Quantum bond vibrations in a C₁₉H₁₃ skeleton with one four-membered ring, one five-membered ring and two six-membered rings

In a Su–Schrieffer–Heeger model without Coulomb terms, 19 π electrons in all, each of spin ½, move on 19 carbon atoms, bonded along 1–2–3–4–5–6–7–8–9–10–11–12–13–9, 3–19–18–17–16–4, 5–15–14–8, 7–10. The one-electron matrix h has −t on each of the 22 bonds, and each t is the coordinate of its own untruncated oscillator, with the potential (t − 1)²/κ and the quantum ω. In units of an unstrained bond's hopping, κ = 0.4 and ω = 0.2. Enclose the ground energy E, counted from the free oscillators' zero-point energy.

Bounds are rounded outwards (lower ones down, upper ones up), and both terms of a bond's energy are rounded so as to lower it. The tables' gaps come from the printed numbers.

At t = 1, det(x + h) = (x² − 2)(x¹⁷ − 20x¹⁵ + 157x¹³ − 2x¹² − 624x¹¹ + 24x¹⁰ + 1360x⁹ − 100x⁸ − 1650x⁷ + 182x⁶ + 1081x⁵ − 156x⁴ − 348x³ + 60x² + 42x − 8). The occupied Hückel levels are −2.570, −2.276, −1.795, −1.414, −1.354, −1.175, −0.899, −0.688, −0.564, −0.196, the last singly, which before rounding give −25.664. A Lewis structure that doubles 2–3, 4–5, 6–7, 8–9, 10–11, 12–13, 14–15, 16–17, 18–19, at t = 1.4, gives E ≤ −9·2.4 = −21.6.

At any geometry the electrons' energy is at least −tr|X|, with X = h − μ, and tr|X| ≤ tr(A + XA⁻¹X)/2 for every matrix A > 0. That is quadratic in the t's, so H lies above a set of softened harmonic oscillators. For μ = 0 and a diagonal A, each atom adds −A/2. A bond gains −ct², with c the mean of 1/A on its two atoms, and its ground energy is −c/(1 − κc) + (ω/2)(√(1 − κc) − 1).
A = 1.9, as in McClelland's bound, gives E ≥ −19·0.95 − 22(0.6667 + 0.0112) = −32.9638. Better, take A = 1.4 on the one atom with one bond, 1.8 on the eleven atoms with two bonds and 2.2 on the seven atoms with three bonds:
one bond of type 1–2: c = 40/63, 1 − κc = 47/63, energy −0.8511 − 0.0137
six bonds of type 2–2: c = 5/9, 1 − κc = 7/9, energy −0.7143 − 0.0119
nine bonds of type 2–3: c = 50/99, 1 − κc = 79/99, energy −0.633 − 0.0107
six bonds of type 3–3: c = 5/11, 1 − κc = 9/11, energy −0.5556 − 0.0096
So E ≥ −(1·1.4 + 11·1.8 + 7·2.2)/2 − 1·0.8648 − 6·0.7262 − 9·0.6437 − 6·0.5652 = −32.7065.

From above, relaxing the bonds to t = 1 + κp, with p the bond order, moves the levels to −3.10, −2.79, −2.24, −1.79, −1.66, −1.47, −1.14, −0.92, −0.75, −0.23, at an elastic cost of 3.149. From the unrounded levels, that determinant gives E ≤ −28.802, and mixing in states with one phonon and one electron–hole pair gives E ≤ −28.896 (30 ms). The tables give upper minus lower bound relative to the upper bound's gain over Hückel, here 3.232. The choice A = |X|, with μ at the Fermi level, makes the inequality exact at one geometry, but here μ lies on the half-filled level, so |X| is singular. The first two rows are worked above, and the last bound is a separate certificate with a full matrix A.
A | E ≥ | gap
a number | −32.9638 | 126%
by number of bonds | −32.7065 | 118%
optimized (20 ms) | −29.373 | 15%

The optimized A leaves frequencies of 0.60 to 0.91 times ω. Against the determinant it loses 0.571, 25% of that in the potential's minimum and 75% in zero-point energy, while the phonon admixture gains 0.094. Uncertified:
bonds | relaxed t | mean t in the lower bound
1–2 | 1.37 | 1.36
2–3, 4–5 | 1.15 | 1.15
3–4 | 1.23 | 1.22
3–19, 12–13 | 1.25 | 1.25
4–16, 5–6 | 1.25 | 1.24
5–15 | 1.23 | 1.23
6–7, 9–13 | 1.26 | 1.26
7–8 | 1.18 | 1.19
7–10 | 1.16 | 1.15
8–9 | 1.17 | 1.16
8–14, 11–12 | 1.24 | 1.24
9–10 | 1.14 | 1.15
10–11 | 1.28 | 1.26
14–15 | 1.28 | 1.27
16–17, 18–19 | 1.27 | 1.27
17–18 | 1.26 | 1.25

one change | range of relaxed t | E ≥, optimized A | E ≤ | gap
ω = 0.03 | as above | −28.965 | −28.818 | 4.7%
ω = 0.3 | as above | −29.578 | −28.935 | 20%
ω = 0.5 | as above | −29.959 | −29.003 | 29%
ω = 1 | as above | −30.824 | −29.137 | 49%
κ = 0.1 | 1.04 to 1.09 | −26.655 | −26.474 | 22%
κ = 0.2 | 1.07 to 1.18 | −27.574 | −27.282 | 18%
κ = 0.3 | 1.10 to 1.27 | −28.478 | −28.089 | 16%
κ = 1.2 | 1.36 to 2.14 | −36.405 | −35.337 | 11%
κ = 1.5 | 1.42 to 2.43 | −39.027 | −37.756 | 11%